LiN⁸⁺ at a bond length of 0.18: a lower bound from the local energy of a Jastrow function, built term by term from a shortlist

Two electrons move around these fixed nuclei, with positions (x, y, z) in bohr:
  1: charge 7 at (0, 0, −0.013)
  2: charge 3 at (0, 0, 0.167)
E is the ground-state energy. In atomic units, without the constant repulsion between the nuclei, H = −∇²/2 + V, where ∇ acts on the coordinates of both electrons, u is the distance between them, and V is 1/u plus the sum over electrons and nuclei of −(charge)/(distance). Write Δ for ∇².
A variational calculation with many Gaussians gives −74.368, a little above E (computed). The task is to prove a lower bound without a basis set.

Terms that are alike share a coefficient, and are written as sums:
  Σ is over all the nuclei
  Σ_A is over nucleus 1
  Σ_B is over nucleus 2
  Σ_K is over the pair (1, 2), 0.18 apart
Inside a sum, a is an electron's distance from the first nucleus and b from the second. So |∇a| = 1 and Δa = 2/a, and c = ∇a·∇b is the cosine of the angle between the directions to the two nuclei. Also r² = x² + y² + z². A term for one electron stands for its sum over both.
Terms for both electrons depend on u and, inside a sum, on the electrons' distances a₁ and a₂ from the nucleus, on Hylleraas's coordinates s = a₁ + a₂ and t = a₁ − a₂, and on the scalar product h of their positions measured from it. In those terms p = a₁a₂, and c is instead h/p, the cosine of the angle between the electrons. Then
  |∇s|² = 2, |∇t|² = 2, |∇u|² = 2, |∇h|² = (s² + t²)/2, ∇s·∇t = 0, ∇s·∇u = s(1 − c)/u, ∇s·∇h = sc, ∇t·∇u = t(1 + c)/u, ∇t·∇h = −tc, ∇u·∇h = −u, Δs = 2s/p, Δt = −2t/p, Δu = 4/u, Δh = 0.
They may also use g = Σ(1/(0.02 + a²)), with a subscript for the electron.

The local energy of φ = exp(−S) is
  W = Hφ/φ = V + ΔS/2 − |∇S|²/2.
For any state ψ, integration by parts gives ⟨ψ|H − W|ψ⟩ = ∫|∇ψ − ψ∇φ/φ|²/2 ≥ 0, so E ≥ inf W (Barta's inequality). Here S must be finite inside the region. It may have cusps, but no kink across a surface, which would add a delta function to W. W is concave in the coefficients of S, so optimizing them is a convex problem with one constraint for each configuration, and only a few constraints are active. Adding a multiple of f to S changes W at the rate Δf/2 − ∇S·∇f. It can raise the best bound by at most its coefficient times the sum of these rates, weighted by the active constraints' Lagrange multipliers. Limits are for ε → 0⁺. Where W diverges, the constraint is that its leading coefficient is not negative, and the rates are those of that coefficient. The rates use the printed coefficients. Multipliers and optimized values are only computed. The multipliers add up to 1, apart from those where W diverges, and negligible ones are left out. “Proved” means that W ≥ the bound was verified for all configurations by interval arithmetic on boxes, with 1/r as a coordinate far away, and with each pole bounded through its coefficient. In six dimensions that is costly, so only the last S is proved. To keep it affordable, the optimization holds the coefficient of each pole at a nucleus above 0.084, and that of 1/u above 0.15. The proved bound is rounded down, and the gaps and the final percentage come from the printed energies.

Start with S = α Σ_A(a) + β Σ_B(a), a product of orbitals on all the nuclei. W's poles at the nuclei must not be negative, so α ≥ 7 and β ≥ 3. But far away all the ∇a are parallel, so |∇S|² tends to at least 200, and the best bound is only −100. S needs each cusp only near its own nucleus.

The first new term comes from a scan of logarithms and reciprocals of sums over the nuclei, with constants sized from the charges and the variational calculation. Every candidate in turn is added, with all the coefficients roughly optimized, and one is picked by how much of the gap to the computed E it closes, with a penalty for its length. The other candidates shown are sampled afterwards, favouring those that gain, but leaving out any that beat it or nearly tie.

Round 1. About 50 candidates are tried for a term γf, including these:
  f = ln(Σ(exp(−4a))), for which, with m for the sum, ∇m = Σ((−4 exp(−4a))∇a), Δm = Σ((16 − 8/a) exp(−4a)) and Δf = Δm/m − |∇m|²/m².
  f = ln(0.2 Σ_A(exp(−4a)) + Σ_B(exp(−4a))).
  f = ln(2 Σ_A(exp(−4a)) + Σ_B(exp(−4a))).
  f = ln(Σ(1/(1 + a)²)), for which, with m for the sum, ∇m = Σ((−2/(1 + a)³)∇a), Δm = Σ(6/(1 + a)⁴ − 4/(a(1 + a)³)) and Δf = Δm/m − |∇m|²/m².
  f = ln(Σ(exp(−8a))), for which, with m for the sum, ∇m = Σ((−8 exp(−8a))∇a), Δm = Σ((64 − 16/a) exp(−8a)) and Δf = Δm/m − |∇m|²/m².
With all the coefficients optimized again:
  f | best γ | bound
  ln(Σ(exp(−4a))) | −1.4 | −78.0
  ln(0.2 Σ_A(exp(−4a)) + Σ_B(exp(−4a))) | −2.5 | −79.6
  ln(2 Σ_A(exp(−4a)) + Σ_B(exp(−4a))) | −1.5 | −77.5
  ln(Σ(1/(1 + a)²)) | −5.1 | −84.5
  ln(Σ(exp(−8a))) | −0.37 | −78.1
Keep ln(2 Σ_A(exp(−4a)) + Σ_B(exp(−4a))), so that S = α Σ_A(a) + β Σ_B(a) + γ ln(2 Σ_A(exp(−4a)) + Σ_B(exp(−4a))).
Refined further, the optimum has γ ≈ −1.53, β ≈ 0.0193 and α ≈ 2.15, and before rounding gives inf W ≈ −77.5 (computed), which leaves a gap of 3.1 to the computed E.
At the optimum, the active constraints are:
  (1) electron 1 at (−0.144, 0, 0.024), 0.15 from nucleus 1; electron 2 at (0.144, 0, 0.024), 0.15 from nucleus 1; u ≈ 0.29: multiplier 0.69
  (2) electron 1 at (0.07, 0, −0.04), 0.075 from nucleus 1; electron 2 at (−0.03, 0, 0.26), 0.098 from nucleus 2; u ≈ 0.32: multiplier 0.31
  (3) electron 1 at (ε, 0, −0.013), on nucleus 1; electron 2 at (0, 0, 0.28), 0.11 from nucleus 2; u ≈ 0.29: εW → α − 3.22γ − 7 (to three digits), multiplier 0.58

Later terms often gain nothing until others are there, so a larger search, which is not shown, first makes a shortlist. From about 220 simple terms, sized in the same way, it adds many to S, picking each to reduce the mean square of W's shortfall below a goal near the computed E. It then drops the least useful of them until 10 are left, and repeats the adding and dropping twice more.
The later rounds go back to the S of round 1, and only decide in what order to add these terms, and when to stop. Each optimizes roughly with every unused one, then fully with the three that look best, and keeps the best of those. Their pairs are tried too, and the best pair is kept instead if it does clearly better and none of the three gains much alone. Only then are the pairs shown, without near-ties. A few other terms are drawn at random for comparison. They are never kept, and are left out if they nearly tie with the best of the three, or beat it.

Round 2. The shortlist has 10 candidates for a term δf, and these look best:
  f = Σ(u²/(1 + s + u)²), Δf = Σ(12/(1 + s + u)² − 8s(1 − c)/(1 + s + u)³ − 24u/(1 + s + u)³ − 4su²/(p(1 + s + u)³) + 12su(1 − c)/(1 + s + u)⁴ + 24u²/(1 + s + u)⁴).
  f = Σ(u/(1 + s)), Δf = Σ(4/(u(1 + s)) − 2s(1 − c)/(u(1 + s)²) − 2su/(p(1 + s)²) + 4u/(1 + s)³).
  f = Σ(u/(1 + s)²), Δf = Σ(4/(u(1 + s)²) − 4s(1 − c)/(u(1 + s)³) − 4su/(p(1 + s)³) + 12u/(1 + s)⁴).
Others, for comparison:
  f = Σ_A(ln(0.05 + a²)), Δf = Σ_A(6/(0.05 + a²) − 4a²/(0.05 + a²)²).
  f = Σ_B(ln(0.02 + a²)), Δf = Σ_B(6/(0.02 + a²) − 4a²/(0.02 + a²)²).
With all the coefficients optimized again:
  f | rates at (1), (2), (3) | weighted sum | best δ | bound
  Σ(u²/(1 + s + u)²) | −2.8, −3.0, −0.043 | −2.9 | −0.31 | −76.77
  Σ(u/(1 + s)) | −13, −13, −0.18 | −13 | −0.076 | −76.63
  Σ(u/(1 + s)²) | −10, −11, −0.27 | −10 | −0.12 | −76.59
  Σ_A(ln(0.05 + a²)) | 5.0, 7.6, 0 | 5.8 | no gain (meaning under about 1% of what is left to gain)
  Σ_B(ln(0.02 + a²)) | −14, 12, 0 | −5.9 | −0.029 | −77.31
Keep Σ(u/(1 + s)²), so that S = α Σ_A(a) + β Σ_B(a) + γ ln(2 Σ_A(exp(−4a)) + Σ_B(exp(−4a))) + δ Σ(u/(1 + s)²).
Refined further, the optimum has δ ≈ −0.118, γ ≈ −1.54, β ≈ −0.0114 and α ≈ 2.15, and before rounding gives inf W ≈ −76.59 (computed), which leaves a gap of 2.2.
At the optimum, the active constraints are:
  (1) electron 1 at (0.082, 0, 0.004), 0.084 from nucleus 1; electron 2 at (0.068, 0, 0.298), 0.15 from nucleus 2; u ≈ 0.29: multiplier 0.61
  (2) electron 1 at (0.075, 0, 0.003), 0.077 from nucleus 1; electron 2 at (0.32, 0, 0.223), 0.32 from nucleus 2; u ≈ 0.33: multiplier 0.39

Round 3. The shortlist has nine candidates for a term ηf, and these look best:
  f = Σ_A(h/(1 + s)²), Δf = Σ_A(−4hs/(p(1 + s)³) − 4sc/(1 + s)³ + 12h/(1 + s)⁴).
  f = Σ_A(t²/(0.2 + u)²), Δf = Σ_A(4/(0.2 + u)² − 4t²/(p(0.2 + u)²) − 8t²(2 + c)/(u(0.2 + u)³) + 12t²/(0.2 + u)⁴).
  f = Σ_K((a − b)³), Δf = Σ_K(−6a²/b + 30a + 6b²/a − 30b − 12ac + 12bc).
Others, for comparison:
  f = Σ_B(u²/(1 + s)), Δf = Σ_B(12/(1 + s) − 4s(1 − c)/(1 + s)² − 2su²/(p(1 + s)²) + 4u²/(1 + s)³).
  f = z/(0.05 + r²)², Δf = 24r²z/(0.05 + r²)⁴ − 20z/(0.05 + r²)³.
  f = Σ_B(t²/(0.3 + s)³), Δf = Σ_B(4/(0.3 + s)³ − 4t²/(p(0.3 + s)³) − 6st²/(p(0.3 + s)⁴) + 24t²/(0.3 + s)⁵).
  f = Σ(u²/(0.2 + s)), Δf = Σ(12/(0.2 + s) − 4s(1 − c)/(0.2 + s)² − 2su²/(p(0.2 + s)²) + 4u²/(0.2 + s)³).
With all the coefficients optimized again:
  f | rates at (1), (2) | weighted sum | best η | bound
  Σ_A(h/(1 + s)²) | −0.54, −1.6 | −0.95 | −0.50 | −76.21
  Σ_A(t²/(0.2 + u)²) | −13, −32 | −20 | −0.033 | −76.17
  Σ_K((a − b)³) | −0.66, −0.35 | −0.54 | −0.85 | −76.26
  Σ_B(u²/(1 + s)) | 0.46, 2.8 | 1.4 | 0.040 | −76.54
  z/(0.05 + r²)² | 240, 74 | 180 | no gain
  Σ_B(t²/(0.3 + s)³) | 9.1, 0.93 | 5.9 | 0.012 | −76.54
  Σ(u²/(0.2 + s)) | 1.5, 13 | 6.0 | 0.019 | −76.48
Keep Σ_A(t²/(0.2 + u)²), so that S = α Σ_A(a) + β Σ_B(a) + γ ln(2 Σ_A(exp(−4a)) + Σ_B(exp(−4a))) + δ Σ(u/(1 + s)²) + η Σ_A(t²/(0.2 + u)²).
Refined further, the optimum has η ≈ −0.0339, δ ≈ −0.188, γ ≈ −1.54, β ≈ 0.00697 and α ≈ 2.12, and before rounding gives inf W ≈ −76.17 (computed), which leaves a gap of 1.8.
At the optimum, the active constraints are:
  (1) electron 1 at (0.104, 0, −0.008), 0.10 from nucleus 1; electron 2 at (0.124, 0, 0.244), 0.15 from nucleus 2; u ≈ 0.25: multiplier 0.7
  (2) electron 1 at (−0.005, 0.134, 0.025), 0.14 from nucleus 1; electron 2 at (0.135, 0, 0.025), 0.14 from nucleus 1; u ≈ 0.19: multiplier 0.3
  (3) electron 1 at (ε, 0, −0.013), on nucleus 1; electron 2 at (1/ε, 0, −0.1/ε), far away: εW → α − 3.22γ − 7 (to three digits), multiplier 1.6

Round 4. The shortlist has eight candidates for a term ζf, and these look best:
  f = 1/Σ(a), for which, with m for the sum, ∇m = Σ((1)∇a), Δm = Σ(2/a) and Δf = 2|∇m|²/m³ − Δm/m².
  f = Σ(u²/(1 + s + u)²).
  f = Σ_A(h/(1 + s)²).
Another, for comparison:
  f = Σ_A(ln(0.05 + a²)).
With all the coefficients optimized again:
  f | rates at (1), (2), (3) | weighted sum | best ζ | bound
  1/Σ(a) | 150, 150, −31 | 100 | 0.0020 | −76.02
  Σ(u²/(1 + s + u)²) | 0.81, 0.54, 0 | 0.73 | 0.32 | −75.96
  Σ_A(h/(1 + s)²) | −0.74, −0.0098, 0 | −0.52 | −0.37 | −76.01
  Σ_A(ln(0.05 + a²)) | −2.5, 12, 0 | 1.9 | no gain
Keep Σ(u²/(1 + s + u)²), so that S = α Σ_A(a) + β Σ_B(a) + γ ln(2 Σ_A(exp(−4a)) + Σ_B(exp(−4a))) + δ Σ(u/(1 + s)²) + η Σ_A(t²/(0.2 + u)²) + ζ Σ(u²/(1 + s + u)²).
Refined further, the optimum has ζ ≈ 0.315, η ≈ −0.0316, δ ≈ −0.276, γ ≈ −1.57, β ≈ −0.0595 and α ≈ 2.03, and before rounding gives inf W ≈ −75.96 (computed), which leaves a gap of 1.6.
At the optimum, the active constraints are:
  (1) electron 1 at (0.103, 0, 0.001), 0.10 from nucleus 1; electron 2 at (0.084, 0, 0.3), 0.16 from nucleus 2; u ≈ 0.30: multiplier 0.66
  (2) electron 1 at (−0.02, 0.13, 0.03), 0.14 from nucleus 1; electron 2 at (0.13, 0, 0.03), 0.14 from nucleus 1; u ≈ 0.20: multiplier 0.34
  (3) electron 1 at (ε, 0, −0.013), on nucleus 1; electron 2 at (0.9/ε, 0, −0.5/ε), far away: εW → α − 3.22γ − 7 (to three digits), multiplier 1.9
  (4) electron 1 at (0.859ε, 0, 0.511ε − 0.013), on nucleus 1; electron 2 at (0.86ε, 0, 0.511ε − 0.013), on nucleus 1; u → 0: εW → 2α − 6.43γ + 3080δ + 986 (to three digits), multiplier 0.00061

Round 5. The shortlist has seven candidates for a term κf, and these look best:
  f = z²/(0.05 + r²), Δf = 2/(0.05 + r²) − 14z²/(0.05 + r²)² + 8r²z²/(0.05 + r²)³.
  f = ln(Σ(1/(0.1 + a²))), for which, with m for the sum, ∇m = Σ((−2a/(0.1 + a²)²)∇a), Δm = Σ(8a²/(0.1 + a²)³ − 6/(0.1 + a²)²) and Δf = Δm/m − |∇m|²/m².
  f = Σ_K(1/(0.005 + ab)), Δf = Σ_K(−2a/(b(0.005 + ab)²) − 2b/(a(0.005 + ab)²) − 2c/(0.005 + ab)² + 2a²/(0.005 + ab)³ + 2b²/(0.005 + ab)³ + 4abc/(0.005 + ab)³).
Others, for comparison:
  f = Σ(t²/(0.3 + s)), Δf = Σ(4/(0.3 + s) − 4t²/(p(0.3 + s)) − 2st²/(p(0.3 + s)²) + 4t²/(0.3 + s)³).
  f = 1/Σ(1/(0.1 + a)), for which, with m for the sum, ∇m = Σ((−1/(0.1 + a)²)∇a), Δm = Σ(2/(0.1 + a)³ − 2/(a(0.1 + a)²)) and Δf = 2|∇m|²/m³ − Δm/m².
  f = Σ_B(u²/(1 + s)).
With all the coefficients optimized again:
  f | rates at (1), (2), (3), (4) | weighted sum | best κ | bound
  z²/(0.05 + r²) | −4.6, 27, 0, 0 | 6.1 | 0.022 | −75.89
  ln(Σ(1/(0.1 + a²))) | −2.4, −9.8, 0, 0 | −4.9 | −0.015 | −75.91
  Σ_K(1/(0.005 + ab)) | 4000, 4000, −7200, −14000 | −9700 | −0.0000069 | −75.93
  Σ(t²/(0.3 + s)) | 2.3, 6.4, −3.0, 0 | −2.0 | no gain
  1/Σ(1/(0.1 + a)) | −1.17, −0.716, 0.543, 1.09 | 0.017 | no gain
  Σ_B(u²/(1 + s)) | 0.42, 1.0, 0, 0 | 0.62 | no gain
Some pairs, as κf + νg:
  f | g | best κ, ν | bound
  z²/(0.05 + r²) | Σ_K(1/(0.005 + ab)) | 0.021, −0.0000067 | −75.84
  z²/(0.05 + r²) | ln(Σ(1/(0.1 + a²))) | 0.021, −0.039 | −75.82
  ln(Σ(1/(0.1 + a²))) | Σ_K(1/(0.005 + ab)) | −0.090, −0.000023 | −75.58
Keep ln(Σ(1/(0.1 + a²))) and Σ_K(1/(0.005 + ab)), so that S = α Σ_A(a) + β Σ_B(a) + γ ln(2 Σ_A(exp(−4a)) + Σ_B(exp(−4a))) + δ Σ(u/(1 + s)²) + η Σ_A(t²/(0.2 + u)²) + ζ Σ(u²/(1 + s + u)²) + κ ln(Σ(1/(0.1 + a²))) + ν Σ_K(1/(0.005 + ab)).
Refined further, the optimum has ν ≈ −0.0000229, κ ≈ −0.0898, ζ ≈ 0.237, η ≈ −0.0481, δ ≈ −0.267, γ ≈ −1.52, β ≈ −0.117 and α ≈ 2.03, and before rounding gives inf W ≈ −75.59 (computed), which leaves a gap of 1.2.

Round 6. The shortlist has five candidates for a term τf, and these look best:
  f = z²/(0.05 + r²).
  f = Σ(u/(1 + s)).
  f = Σ_K((a − b)³).
Others, for comparison:
  f = Σ_K(b/(0.2 + a)), Δf = Σ_K(2/(b(0.2 + a)) − 2b/(a(0.2 + a)²) − 2c/(0.2 + a)² + 2b/(0.2 + a)³).
  f = Σ_K(a/(0.05 + b)), Δf = Σ_K(2/(a(0.05 + b)) − 2a/(b(0.05 + b)²) − 2c/(0.05 + b)² + 2a/(0.05 + b)³).
With all the coefficients optimized again:
  f | best τ | bound
  z²/(0.05 + r²) | 0.020 | −75.35
  Σ(u/(1 + s)) | −0.50 | −75.45
  Σ_K((a − b)³) | −0.42 | −75.53
  Σ_K(b/(0.2 + a)) | no gain
  Σ_K(a/(0.05 + b)) | −0.0038 | −75.56
Keep z²/(0.05 + r²), so that S = α Σ_A(a) + β Σ_B(a) + γ ln(2 Σ_A(exp(−4a)) + Σ_B(exp(−4a))) + δ Σ(u/(1 + s)²) + η Σ_A(t²/(0.2 + u)²) + ζ Σ(u²/(1 + s + u)²) + κ ln(Σ(1/(0.1 + a²))) + ν Σ_K(1/(0.005 + ab)) + τz²/(0.05 + r²).
Refined further, the optimum has τ ≈ 0.0201, ν ≈ −0.0000309, κ ≈ −0.133, ζ ≈ 0.0765, η ≈ −0.0551, δ ≈ −0.217, γ ≈ −1.6, β ≈ −0.25 and α ≈ 1.74, and before rounding gives inf W ≈ −75.35 (computed), which leaves a gap of 0.98.
At the optimum, the active constraints are:
  (1) electron 1 at (0.09, 0, 0), 0.091 from nucleus 1; electron 2 at (0.09, 0, 0.47), 0.32 from nucleus 2; u ≈ 0.47: multiplier 0.45
  (2) electron 1 at (0.11, 0, 0.06), 0.13 from nucleus 1; electron 2 at (0.14, 0, −0.24), 0.27 from nucleus 1; u ≈ 0.30: multiplier 0.28
  (3) electron 1 at (0.035, 0, 0.205), 0.052 from nucleus 2; electron 2 at (0.245, 0, 0.09), 0.26 from nucleus 2; u ≈ 0.24: multiplier 0.11
  (4) electron 1 at (0.06, 0, 0.02), 0.068 from nucleus 1; electron 2 at (−0.01, 0.06, 0.02), 0.069 from nucleus 1; u ≈ 0.092: multiplier 0.09
  (5) electron 1 at (0.07, 0, −0.03), 0.072 from nucleus 1; electron 2 at (0.08, 0, 0.09), 0.11 from nucleus 2; u ≈ 0.12: multiplier 0.05
  (6) electron 1 at (0.009, 0, −0.002), 0.014 from nucleus 1; electron 2 at (−1/ε, 0, −0.3/ε), far away: multiplier 0.02

Round 7. The shortlist has four candidates for a term ξf, and these look best:
  f = Σ_K((a − b)³).
  f = Σ_A(h/(1 + s)²).
  f = Σ(u/(1 + s)).
Others, for comparison:
  f = Σ(t²/(0.2 + s + u)), Δf = Σ(4/(0.2 + s + u) − 4t²/(p(0.2 + s + u)) − 4t²(2 + c)/(u(0.2 + s + u)²) − 2st²/(p(0.2 + s + u)²) + 4st²(1 − c)/(u(0.2 + s + u)³) + 8t²/(0.2 + s + u)³).
  f = ln(10 Σ_A(exp(−15a)) + Σ_B(exp(−15a))).
  f = Σ_A(t²/(1 + s)³), Δf = Σ_A(4/(1 + s)³ − 4t²/(p(1 + s)³) − 6st²/(p(1 + s)⁴) + 24t²/(1 + s)⁵).
The rates are left out, because not all their weighted sums are reliable.
With all the coefficients optimized again:
  f | best ξ | bound
  Σ_K((a − b)³) | −0.17 | −75.33
  Σ_A(h/(1 + s)²) | −0.38 | −75.27
  Σ(u/(1 + s)) | −0.48 | −75.12
  Σ(t²/(0.2 + s + u)) | −0.044 | −75.31
  ln(10 Σ_A(exp(−15a)) + Σ_B(exp(−15a))) | −0.0063 | −75.32
  Σ_A(t²/(1 + s)³) | no gain
Keep Σ(u/(1 + s)), so that S = α Σ_A(a) + β Σ_B(a) + γ ln(2 Σ_A(exp(−4a)) + Σ_B(exp(−4a))) + δ Σ(u/(1 + s)²) + η Σ_A(t²/(0.2 + u)²) + ζ Σ(u²/(1 + s + u)²) + κ ln(Σ(1/(0.1 + a²))) + ν Σ_K(1/(0.005 + ab)) + τz²/(0.05 + r²) + ξ Σ(u/(1 + s)).
Refined further, the optimum has ξ ≈ −0.477, τ ≈ 0.0234, ν ≈ −0.0000245, κ ≈ −0.142, ζ ≈ 0.567, η ≈ −0.0571, δ ≈ 0.276, γ ≈ −1.61, β ≈ −0.232 and α ≈ 1.71, and before rounding gives inf W ≈ −75.12 (computed), which leaves a gap of 0.75.

Round 8. The shortlist has three candidates for a term θf:
  f = 1/Σ(a).
  f = Σ_A(h/(1 + s)²).
  f = Σ_K((a − b)³).
Others, for comparison:
  f = Σ(t²u/(0.2 + s)²), Δf = Σ(4t²(2 + c)/(u(0.2 + s)²) + 4u/(0.2 + s)² − 4t²u/(p(0.2 + s)²) + 4st²(c − 1)/(u(0.2 + s)³) − 4st²u/(p(0.2 + s)³) + 12t²u/(0.2 + s)⁴).
  f = z²/√(0.02 + r²), Δf = −7z²/((0.02 + r²)√(0.02 + r²)) + 3r²z²/((0.02 + r²)²√(0.02 + r²)) + 2/√(0.02 + r²).
With all the coefficients optimized again:
  f | best θ | bound
  1/Σ(a) | 0.0010 | −75.09
  Σ_A(h/(1 + s)²) | −0.57 | −75.01
  Σ_K((a − b)³) | −0.17 | −75.09
  Σ(t²u/(0.2 + s)²) | −0.014 | −75.11
  z²/√(0.02 + r²) | no gain
Keep Σ_A(h/(1 + s)²), so that S = α Σ_A(a) + β Σ_B(a) + γ ln(2 Σ_A(exp(−4a)) + Σ_B(exp(−4a))) + δ Σ(u/(1 + s)²) + η Σ_A(t²/(0.2 + u)²) + ζ Σ(u²/(1 + s + u)²) + κ ln(Σ(1/(0.1 + a²))) + ν Σ_K(1/(0.005 + ab)) + τz²/(0.05 + r²) + ξ Σ(u/(1 + s)) + θ Σ_A(h/(1 + s)²).
Refined further, the optimum has θ ≈ −0.578, ξ ≈ −0.44, τ ≈ 0.0209, ν ≈ −0.0000209, κ ≈ −0.148, ζ ≈ 0.306, η ≈ −0.0377, δ ≈ 0.229, γ ≈ −1.6, β ≈ −0.227 and α ≈ 1.78, and before rounding gives inf W ≈ −75.01 (computed), which leaves a gap of 0.64.

Round 9. The shortlist has two candidates for a term ωf:
  f = 1/Σ(a).
  f = Σ_K((a − b)³).
Others, for comparison:
  f = Σ_A(u²/(0.3 + s + u)²), Δf = Σ_A(12/(0.3 + s + u)² − 8s(1 − c)/(0.3 + s + u)³ − 24u/(0.3 + s + u)³ − 4su²/(p(0.3 + s + u)³) + 12su(1 − c)/(0.3 + s + u)⁴ + 24u²/(0.3 + s + u)⁴).
  f = Σ_B(t²u/(1 + s)³), Δf = Σ_B(4t²(2 + c)/(u(1 + s)³) + 4u/(1 + s)³ − 4t²u/(p(1 + s)³) + 6st²(c − 1)/(u(1 + s)⁴) − 6st²u/(p(1 + s)⁴) + 24t²u/(1 + s)⁵).
  f = Σ_A(ln(0.2 + a)), Δf = Σ_A(2/(a(0.2 + a)) − 1/(0.2 + a)²).
With all the coefficients optimized again:
  f | best ω | bound
  1/Σ(a) | 0.0019 | −74.93
  Σ_K((a − b)³) | −0.13 | −74.99
  Σ_A(u²/(0.3 + s + u)²) | −0.054 | −75.00
  Σ_B(t²u/(1 + s)³) | no gain
  Σ_A(ln(0.2 + a)) | no gain
Keep 1/Σ(a), so that S = α Σ_A(a) + β Σ_B(a) + γ ln(2 Σ_A(exp(−4a)) + Σ_B(exp(−4a))) + δ Σ(u/(1 + s)²) + η Σ_A(t²/(0.2 + u)²) + ζ Σ(u²/(1 + s + u)²) + κ ln(Σ(1/(0.1 + a²))) + ν Σ_K(1/(0.005 + ab)) + τz²/(0.05 + r²) + ξ Σ(u/(1 + s)) + θ Σ_A(h/(1 + s)²) + ω/Σ(a).
Refined further, the optimum has ω ≈ 0.00192, θ ≈ −0.74, ξ ≈ −0.432, τ ≈ 0.017, ν ≈ −0.0000224, κ ≈ −0.113, ζ ≈ 0.202, η ≈ −0.0343, δ ≈ 0.23, γ ≈ −1.57, β ≈ −0.133 and α ≈ 1.93, and before rounding gives inf W ≈ −74.93 (computed), which leaves a gap of 0.56.

Round 10. The shortlist has one candidate for a term σf:
  f = Σ_K((a − b)³).
Others, for comparison:
  f = Σ(u²/(0.2 + s)²), Δf = Σ(12/(0.2 + s)² − 8s(1 − c)/(0.2 + s)³ − 4su²/(p(0.2 + s)³) + 12u²/(0.2 + s)⁴).
  f = (g₁ − g₂)²/(0.5 + u).
  f = Σ_K(b/(0.05 + a)), Δf = Σ_K(2/(b(0.05 + a)) − 2b/(a(0.05 + a)²) − 2c/(0.05 + a)² + 2b/(0.05 + a)³).
With all the coefficients optimized again:
  f | best σ | bound
  Σ_K((a − b)³) | −0.23 | −74.89
  Σ(u²/(0.2 + s)²) | −0.020 | −74.93
  (g₁ − g₂)²/(0.5 + u) | no gain
  Σ_K(b/(0.05 + a)) | no gain
Keep Σ_K((a − b)³), so that S = α Σ_A(a) + β Σ_B(a) + γ ln(2 Σ_A(exp(−4a)) + Σ_B(exp(−4a))) + δ Σ(u/(1 + s)²) + η Σ_A(t²/(0.2 + u)²) + ζ Σ(u²/(1 + s + u)²) + κ ln(Σ(1/(0.1 + a²))) + ν Σ_K(1/(0.005 + ab)) + τz²/(0.05 + r²) + ξ Σ(u/(1 + s)) + θ Σ_A(h/(1 + s)²) + ω/Σ(a) + σ Σ_K((a − b)³).
Refined further, the optimum has σ ≈ −0.224, ω ≈ 0.00206, θ ≈ −0.638, ξ ≈ −0.455, τ ≈ 0.0161, ν ≈ −0.0000238, κ ≈ −0.11, ζ ≈ 0.294, η ≈ −0.0324, δ ≈ 0.251, γ ≈ −1.57, β ≈ −0.141 and α ≈ 1.96, and before rounding gives inf W ≈ −74.89 (computed), which leaves a gap of 0.52.

With the coefficients rounded one at a time, optimizing the rest again, and with room left for the interval arithmetic,
  S = 1.938 Σ_A(a) − 0.15 Σ_B(a) − 1.57 ln(2 Σ_A(exp(−4a)) + Σ_B(exp(−4a))) + 0.213 Σ(u/(1 + s)²) − 0.035 Σ_A(t²/(0.2 + u)²) + 0.28 Σ(u²/(1 + s + u)²) − 0.115 ln(Σ(1/(0.1 + a²))) − 0.00003 Σ_K(1/(0.005 + ab)) + 0.016z²/(0.05 + r²) − 0.42 Σ(u/(1 + s)) − 0.6 Σ_A(h/(1 + s)²) + 0.002/Σ(a) − 0.2 Σ_K((a − b)³)
is proved to give E ≥ −74.94. Without the electrons' repulsion the energy would be −79.18 (computed), so the bound recovers about 88% of what the repulsion adds.